Is the CCSD density matrix that of any state? BBr at 2.3 Å, (10e, 8o)

The bond is stretched from 1.89 to 2.3 Å. H is the Coulomb Hamiltonian of 10 electrons in the 8 natural orbitals of a ¹A₁ CASSCF/def2-SVP solution, with 15 inner orbitals (8 a₁, 1 a₂, 3 b₁, 3 b₂) kept full. This finite model is defined by its integrals in double precision, and its lower bounds say nothing about the continuum.

Orbitals (C2v labels; main atomic weights):
1 (a₁): Br 4sσ
2 (b₁), 3 (b₂): Br 4pπ
4 (a₁): σ; Br 4p 69%, B 2p 17%
5 (a₁): σ on B; B 2s 82%, B 2p 14%
6 (b₁), 7 (b₂): B 2pπ
8 (a₁): σ*; B 2p 62%, Br 4p 26%

The determinant Φ with occupations |22222000⟩ lies at −2596.6643 hartree. E is H's lowest singlet eigenvalue, in millihartree (mEh) from there, and −E will be called the correlation energy. Which positivity conditions do the CCSD moments break, and does that take the CCSD energy below E?

Energy bounds are rounded outwards (lower ones down, upper ones up), and the Hartree–Fock, MP2, CCSD and CCSD(T) energies towards E. The bounds' gaps, and the percentages that follow, come from the printed numbers.

⟨H⟩ is linear in the one- and two-electron density matrices (the moments), so its minimum under conditions that every state obeys is a lower bound, here certified in interval arithmetic. The minimizing moments are called the optimum. With annihilators a, occupations n = a†a and their total N, ⟨B†B⟩ ≥ 0 for any linear combination B of monomials aa (D), a†a† (Q) or a†a (G). For aaa (T1) or a†aa (T2), the three-electron terms cancel in ⟨B†B + BB†⟩ ≥ 0. The moments are spin-invariant, and obey the sum rules ⟨X(N − 10)⟩ = ⟨XS_z⟩ = 0 for X = 1 or a†a.

Full CI (328 ¹A₁ functions) gives a state Ψ with the leading weights |22222000⟩ 0.901, |22220200⟩ 0.030, |22220020⟩ 0.030, |22202002⟩ 0.010, |21212101⟩ 0.0052, |22112011⟩ 0.0052. Ψ proves E ≤ −68.288 and is numerically exact, so a lower bound's gap to that is its own slack. MP2, CCSD (iterated from the CISD amplitudes) and CCSD(T) are floating-point values for the same H, on the restricted Hartree–Fock solution that Φ relaxes to. Its HOMO–LUMO gap is 0.46 hartree. In mEh from Φ, it lies at −1.861, MP2 at −40.769, CCSD at −65.331 and CCSD(T) at −67.532.

The CCSD moments are symmetrized matrix elements between its left (Λ) and right states. They obey the sum rules and give its energy, but since the two states differ, squares need not be positive. Like the optima, they are uncertified. In this selection, n with no arrow counts both spins, and S is an orbital's spin.
rounded mean of | Ψ | CCSD | DQG+T1+T2 | DQG
n₁ | 2.000 | 2.000 | 1.999 | 1.999
n₂, n₃ | 1.987 | 1.993 | 1.987 | 1.983
n₄ | 1.960 | 1.966 | 1.960 | 1.953
n₅ | 1.861 | 1.864 | 1.860 | 1.830
n₆, n₇ | 0.076 | 0.070 | 0.077 | 0.096
n₈ | 0.052 | 0.043 | 0.053 | 0.059
a†₆↑a†₆↓a₅↓a₅↑ | −0.168 | −0.169 | −0.168 | −0.192
a†₈↑a†₈↓a₄↓a₄↑ | −0.103 | −0.104 | −0.104 | −0.121
a†₈↑a†₈↓a₅↓a₅↑ | −0.056 | −0.054 | −0.056 | −0.074
S₄·S₈ | −0.009 | −0.005 | −0.008 | −0.006
S₂·S₆ | −0.008 | −0.004 | −0.008 | −0.008

An eigenvalue is the least value of a condition's mean square over B with coefficients of norm 1. For the CCSD moments:
condition | eigenvalue | its operator B
D | −0.00005 | 0.83 a₈↓a₈↑ − 0.38 a₆↓a₆↑ − 0.38 a₇↓a₇↑ + …
Q | −0.00012 | 0.90 a†₄↑a†₄↓ + 0.20 a†₂↑a†₂↓ + 0.20 a†₃↑a†₃↓ + 0.19 a†₄↑a†₅↓ − 0.19 a†₄↓a†₅↑ + …
G | −0.00015 | 0.45 a†₂↑a₆↑ + 0.45 a†₂↓a₆↓ + 0.45 a†₃↑a₇↑ + 0.45 a†₃↓a₇↓ + 0.28 a†₄↑a₈↑ + …
T1 | −0.00021 | 0.47 a₈↑a₆↓a₂↑ + 0.47 a₈↑a₇↓a₃↑ − 0.43 a₈↑a₆↑a₂↓ − 0.43 a₈↑a₇↑a₃↓ + 0.28 a₆↓a₆↑a₄↑ + …
T2 | −0.00045 | 0.38 n₅↓a₅↑ + 0.32 n₈↑a₄↑ − 0.26 n₆↓a₅↑ − 0.26 n₇↓a₅↑ + 0.26 n₅↓a₄↑ + …

CCSD violates D, for example on orbitals 2, 3 [Br 4pπ] and 6, 7 [B 2pπ]. Take B₁ = a₃↑a₂↑ and B₂ = a₇↑a₆↑.
rounded mean of | Ψ | CCSD
B₁†B₁ = n₂↑n₃↑ | 0.987992 | 0.993521
B₂†B₂ = n₆↑n₇↑ | 0.000880 | 0.000124
B₁†B₂ = a†₂↑a†₃↑a₇↑a₆↑ | −0.016401 | −0.011590
In the last column the cross term's size exceeds the Cauchy–Schwarz limit √(0.993521×0.000124) = 0.011099. For B = B₁ + 73B₂, ⟨B†B⟩ = 0.993521 + 5329×0.000124 − 146×0.011590 = −0.037823, against 3.282966 in Ψ.

CCSD violates Q, for example on orbitals 4 [σ], 5 [σ on B] and 8 [σ*]. Take B₁ = a†₈↑a†₈↓, B₂ = a†₅↑a†₅↓ and B₃ = a†₄↑a†₄↓.
rounded mean of | Ψ | CCSD
B₁†B₁ = (1−n₈↑)(1−n₈↓) = 1 − n₈↑ − n₈↓ + n₈↑n₈↓ | 0.96549 | 0.97307
B₂†B₂ = (1−n₅↑)(1−n₅↓) = 1 − n₅↑ − n₅↓ + n₅↑n₅↓ | 0.06516 | 0.06465
B₃†B₃ = (1−n₄↑)(1−n₄↓) = 1 − n₄↑ − n₄↓ + n₄↑n₄↓ | 0.01226 | 0.01130
B₁†B₂ = a₈↓a₈↑a†₅↑a†₅↓ = a†₅↑a†₅↓a₈↓a₈↑ | −0.05614 | −0.05439
B₁†B₃ = a₈↓a₈↑a†₄↑a†₄↓ = a†₄↑a†₄↓a₈↓a₈↑ | −0.10316 | −0.10415
B₂†B₃ = a₅↓a₅↑a†₄↑a†₄↓ = a†₄↑a†₄↓a₅↓a₅↑ | 0.00874 | 0.00968
For B = 2B₁ − B₂ + 19B₃, the last column gives ⟨B†B⟩ = 4×0.97307 + 0.06465 + 361×0.01130 + 4×0.05439 − 76×0.10415 − 38×0.00968 = −0.02945, against 0.40526 in Ψ.

CCSD violates G, for example on orbitals 4 [σ], 5 [σ on B] and 8 [σ*]. Take B₁ = a†₈↑a₄↓, B₂ = a†₄↑a₈↓ and B₃ = a†₅↑a₈↓.
rounded mean of | Ψ | CCSD
B₁†B₁ = n₄↓(1−n₈↑) = n₄↓ − n₄↓n₈↑ | 0.966890 | 0.973426
B₂†B₂ = (1−n₄↑)n₈↓ = n₈↓ − n₄↑n₈↓ | 0.013058 | 0.011839
B₃†B₃ = (1−n₅↑)n₈↓ = n₈↓ − n₅↑n₈↓ | 0.005716 | 0.003939
B₁†B₂ = a†₄↓a₈↑a†₄↑a₈↓ = −a†₄↑a†₄↓a₈↓a₈↑ | 0.103165 | 0.104155
B₁†B₃ = a†₄↓a₈↑a†₅↑a₈↓ = a†₄↓a†₅↑a₈↓a₈↑ | −0.024048 | −0.025932
B₂†B₃ = −n₈↓a†₅↑a₄↑ | −0.004292 | −0.004323
For B = B₁ − 11B₂ − 5B₃, the last column gives ⟨B†B⟩ = 0.973426 + 121×0.011839 + 25×0.003939 − 22×0.104155 + 10×0.025932 − 110×0.004323 = −0.003200, against 0.188538 in Ψ.

CCSD violates T2, for example on orbitals 1 [Br 4sσ], 4 [σ], 5 [σ on B] and 8 [σ*]. Take B₁ = a†₈↓a₄↑a₁↑, B₂ = a†₄↓a₈↑a₁↑ and B₃ = a†₅↓a₈↑a₁↑ (braces are anticommutators).
rounded mean of | Ψ | CCSD
{B₁†, B₁} = n₁↑n₄↑(1−n₈↓) + (1−n₁↑)(1−n₄↑)n₈↓ = n₈↓ + n₁↑n₄↑ − n₁↑n₈↓ − n₄↑n₈↓ | 0.966873 | 0.973409
{B₂†, B₂} = n₁↑(1−n₄↓)n₈↑ + (1−n₁↑)n₄↓(1−n₈↑) | 0.013073 | 0.011858
{B₃†, B₃} = n₁↑(1−n₅↓)n₈↑ + (1−n₁↑)n₅↓(1−n₈↑) | 0.005714 | 0.003948
{B₁†, B₂} = −[n₁↑ + (1−n₁↑)]a†₄↑a†₄↓a₈↓a₈↑ = −a†₄↑a†₄↓a₈↓a₈↑ | 0.103165 | 0.104155
{B₁†, B₃} = −[n₁↑ + (1−n₁↑)]a†₄↑a†₅↓a₈↓a₈↑ = −a†₄↑a†₅↓a₈↓a₈↑ | −0.024048 | −0.025932
{B₂†, B₃} = −[n₁↑n₈↑ − (1−n₁↑)(1−n₈↑)]a†₅↓a₄↓ = (1 − n₁↑ − n₈↑)a†₅↓a₄↓ | −0.004299 | −0.004324
For B = 2B₁ − 21B₂ − 10B₃, the last column gives ⟨B†B + BB†⟩ = 4×0.973409 + 441×0.011858 + 100×0.003948 − 84×0.104155 + 40×0.025932 − 420×0.004324 = −0.010006, against 0.694565 in Ψ.

The lower bounds L are:
conditions | L | gap over −E | seconds
DQ | −243.867 | 257% | 0.07
DQG | −74.327 | 8.8% | 0.1
DQG+T1 | −71.816 | 5.2% | 0.3
DQG+T1+T2 | −68.417 | 0.19% | 2.7
Each comes with an identity ⟨H⟩ − L = a sum of squares, which holds for any moments that obey the sum rules. Split by condition, the certificates found give, in mEh:
certificate | moments | D | Q | G | T1 | T2 | rounding | ⟨H⟩ − L
DQ | Ψ | 29.620 | 145.959 | – | – | – | 0.000 | 175.579
DQ | CCSD | 27.191 | 151.344 | – | – | – | 0.001 | 178.536
DQG | Ψ | 0.413 | 2.865 | 2.760 | – | – | 0.001 | 6.039
DQG | CCSD | 0.456 | 4.057 | 4.482 | – | – | 0.001 | 8.996
DQG+T1 | Ψ | 0.032 | 0.905 | 1.168 | 1.422 | – | 0.001 | 3.528
DQG+T1 | CCSD | 0.066 | 1.972 | 3.134 | 1.314 | – | −0.001 | 6.485
DQG+T1+T2 | Ψ | 0.000 | 0.007 | 0.002 | 0.007 | 0.113 | 0.000 | 0.129
DQG+T1+T2 | CCSD | 0.000 | 0.217 | 0.022 | 0.035 | 2.811 | 0.001 | 3.086

CCSD is at least 2.957 mEh above E (about 4.3% of −E), although no state has its moments. CCSD(T) is at least 0.756 mEh above E (about 1.1% of −E). MP2 is at least 27.519 mEh above E (about 40% of −E).